The best shape of cluster for the Kondo lattice model on the square lattice of staggered dimers at n = 1

Spin-½ electrons move on an infinite two-dimensional lattice with sites A and B in each cell. Each site i also has a localized spin ½, labelled i′. Each cell's bonds, with the far end's cell offset in brackets, are of three types:
  α (dimers): A–B, with t = 1
  β (between dimers): B–A(1,0), B–A(0,1), with t = 0.8
  γ (between dimers): B–A(1,1), with t = 0.8
Each site has four bonds.

  H = −Σ_bonds t T_ij + Σ_sites J_K S_i·S_i′,

with T_ij = Σ_σ (c†_iσ c_jσ + h.c.) and S_i the spin at i. Here J_K = −2. There is n = 1 electron per site, and e is the ground-state energy per site.

Which of these clusters of four sites gives the highest lower bound on e? Sites are named by position, so B10 is site B of cell (1,0).
  (a) A00 B00 B01 A11
  (b) B00 A01 B01 A12
  (c) A00 B00 A01 A11
  (d) B00 A01 B01 A11

Bounds are rounded outwards (lower ones down, upper ones up). Gaps come from the printed numbers.

Averaging a ground state over the lattice's symmetries keeps its energy and gives equivalent terms equal means. All sites are equivalent. So if a cluster operator h has the same total coefficient, for each type of term, as one cell of H, then 2e = ⟨h⟩, which is at least the lowest level λ of h over all sectors of particle number and Sᶻ. Particle–hole symmetry makes a chemical potential unnecessary. A cluster's means refer to the lowest state of h, or to a mixture if there are several. A cell has one α bond, two β bonds and one γ bond, so with the sites numbered as listed, equal weights are:
cluster | bonds | shape | weight of a bond (α, β, γ) | of a site
(a) | α 12, β 34, γ 24 | path | 1, 2, 1 | 1/2
(b) | α 23, β 12, γ 34 | path | 1, 2, 1 | 1/2
(c) | α 12, β 23, γ 24 | star | 1, 2, 1 | 1/2
(d) | α 23, β 12 34, γ 14 | 4-ring | 1, 1, 1 | 1/2

Upper bounds come from trial states. Uncorrelated sites, filled at random so as to minimize just the on-site terms, have energy −0.5. A Fermi sea among frozen local spins (hardly any net spin) gives e ≤ −1.5449. Separate strips holding 3/4 of the bonds, in matrix-product states of bond dimension 50, give e ≤ −1.4329. A gap is the distance from a lower bound to −1.5449, relative to the energy −0.5 + 1.5449 = 1.0449 gained over the uncorrelated sites.

N lists the particle numbers in one optimal mixture, with uncertified probabilities.
cluster | equal weights | optimized weights | gap | N | seconds
(a) | −2.8228 | −2.8171 | 122% | 4 | 0.2
(b) | −2.7098 | −2.6982 | 110% | 4 | 0.1
(c) | −2.3251 | −2.1711 | 60% | 2 (0.073), 3 (0.140), 4 (0.574), 5 (0.140), 6 (0.073) | 0.3
(d) | −2.0101 | −2.0073 | 44% | 4 | 0.1

Cluster (d) is best either way. Here a cluster with more bonds always gives the better optimized bound. Reweighting helps (c) most, by 0.1540.

The weights of (a) round to
  h = −T_12 − 1.6 T_34 − 0.8 T_24 − 0.02 S_1·S_1′ − 1.53 S_2·S_2′ − 0.42 S_3·S_3′ − 2.03 S_4·S_4′.
With 0, 1, 2, … electrons the lowest levels are about 0.00, −2.20, −3.91, −4.86, −5.634, −4.86, −3.91, −2.20, 0.00. The proved minimum gives e ≥ −5.6341/2 ≥ −2.8171.

The weights of (c) round to
  h = −T_12 − 1.6 T_23 − 0.8 T_24 − 4 S_2·S_2′.
The levels are about 0.00, −2.61, −4.342, −4.342, −4.342, −4.342, −4.342, −2.61, 0.00. The proved minimum gives e ≥ −4.3422/2 = −2.1711.

For (d), h is the sum over rows of the coefficient times the average of the operators.
operators | equal share | mean at equal shares (uncertified) | optimized coefficient, rounded
S_i·S_i′, total −4:
  S_1·S_1′, S_4·S_4′ | 1/2 | 0.15 | −1.45
  S_2·S_2′, S_3·S_3′ | 1/2 | 0.13 | −2.55
The terms that leave no choice add −T_23 − 1.6(T_12 + T_34)/2 − 0.8 T_14.
The levels are about 0.00, −1.97, −3.57, −3.81, −4.014, −3.81, −3.57, −1.97, 0.00. The proved minimum gives e ≥ −4.0145/2 ≥ −2.0073.

The gap 0.4624 of (d) splits among the terms of H by the difference of their uncertified means:
term | coefficient per site | mean in the bound | in the best trial state | part of the gap
T_ij on α bonds | −0.5 | 1.4961 | 1.0464 | 0.225
T_ij on β bonds | −0.8 | 0.4768 | 0.6588 | −0.146
T_ij on γ bonds | −0.4 | 1.4842 | 0.6587 | 0.330
S_i·S_i′ | −2 | 0.1421 | 0.1156 | 0.053

Two shapes can share H, each adding its own λ. Pairing (d) with (c) gives −1.9887, with (a) −2.0007 and with (b) −2.0007.

Result: −1.9887 ≤ e ≤ −1.5449, a gap of 42%. The lower bound comes from pairing (d) with (c), by a separate certificate that is not shown.

With J_K tripled, the optimized bounds become (a) −3.2942, (b) −3.1797, (c) −2.7224 and (d) −2.6713, so the lead is unchanged.